Inner projections for two electrons in a three-dimensional trap, with screened Coulomb repulsion

Two electrons in ℝ³ have H = ½(p₁² + p₂² + r₁² + r₂²) + V in oscillator units, with V = 100/(r + r³) at distance r. E is the lowest level with relative angular momentum 4 (a singlet) and an unexcited centre of mass.

Bounds are rounded outwards (lower ones down, upper ones up). Gaps come from the printed numbers.

Write the state as f(r) times the free r⁴ exp(−r²/4). On f, H = 7 + K + V, and means ⟨…⟩ have the weight r¹⁰ exp(−r²/2). Here Krᵏ = k rᵏ − k(k + 9) rᵏ⁻², so Kr = −10/r + r and Kr² = −22 + 2r². Its levels are 0, 2, 4, 6, … ⟨Krᵏ⟩ = 0 and ⟨r⟩ = μ = (256/63)√(2/π) ≈ 3.242198 give ⟨r⁻¹⟩ = (1/10)μ, ⟨r²⟩ = 11, ⟨r³⟩ = 12μ, ⟨r⁴⟩ = 143, ⟨r⁵⟩ = 168μ, ⟨r⁶⟩ = 2145 and ⟨r⁷⟩ = 2688μ.

Schwarz's inequality gives V ≥ |g⟩⟨g|/⟨g²/V⟩ for any g. Choosing g = (K − ε)f makes this weaker repulsion solvable: it lifts as many of K's levels above ε as the quadratic form G = ⟨fg⟩ + ⟨g²/V⟩ has negative directions. Try f = 1 + 10r, with Kf = −100/r + 10r and 1/V = (r + r³)/100:
⟨f²⟩ = ⟨1 + 20r + 100r²⟩ = 1 + 20μ + 1100 = 1101 + 20μ
⟨f Kf⟩ = ⟨−100/r − 1000 + 10r + 100r²⟩ = −10μ − 1000 + 10μ + 1100 = 100
⟨(r + r³)f²⟩ = ⟨r + 20r² + 101r³ + 20r⁴ + 100r⁵⟩ = μ + 220 + 1212μ + 2860 + 16800μ = 3080 + 18013μ
⟨(r + r³)f Kf⟩ = ⟨−100 − 1000r − 90r² − 900r³ + 10r⁴ + 100r⁵⟩ = 340 + 5000μ
⟨(r + r³)(Kf)²⟩ = ⟨10000/r + 8000r − 1900r³ + 100r⁵⟩ = 1000μ + 8000μ − 22800μ + 16800μ = 3000μ.
So G ≈ 197.27 − 1496.9ε + 614.82ε², negative from 0.140 to 2.295. K's next level is 2, so this proves only E − 7 ≥ 2.

At ε = 2.273, two levels must be lifted:
f = 1 + 0.0877r − 0.0939r²
g = −0.877/r − 0.2072 − 0.1116421r + 0.0256347r²
⟨fg⟩ ≈ −0.1829
⟨g²/V⟩ ≈ 0.1143;
f = 1 − 1.16r + 0.397r²
g = 11.6/r − 11.007 + 1.47668r − 0.108381r²
⟨fg⟩ ≈ ⟨11.6/r − 24.463 + 18.85r − 6.191109r² + 0.7119639r³ − 0.04302726r⁴⟩ ≈ −6.14179
⟨g²/V⟩ ≈ ⟨1.3456/r − 2.553624 + 2.89973r − 2.903845r² + 1.599795r³ − 0.3534216r⁴ + 0.0457823r⁵ − 0.003200881r⁶ + 0.0001174644r⁷⟩ ≈ 6.13972.
G ≈ [[−0.0686, 0.000117], [0.000117, −0.00207]] is negative definite, so E − 7 ≥ 2.273. Bazley's projection on 1, 2, 4, 8 and 16 of K's eigenfunctions gives 2.000, 2.260, 2.27340, 2.2739685 and 2.273972559.

Building f from the first n of 1, r, r², …, with Rayleigh–Ritz in the same, encloses E − 7. Gaps are relative to V's shift of this level, about 2.27.
n | lower | upper | gap | time
2 | 1.99 | 2.37 | 17% | 40 ms
3 | 2.27355 | 2.27442 | 0.038% | 9 ms
4 | 2.273919 | 2.274013 | 0.0041% | 10 ms
6 | 2.2739716 | 2.2739728 | 5.3×10⁻⁵% | 20 ms
8 | 2.273972552 | 2.273972568 | 7.0×10⁻⁷% | 30 ms
So, with Bazley's lower bound, 9.273972559 ≤ E ≤ 9.273972568.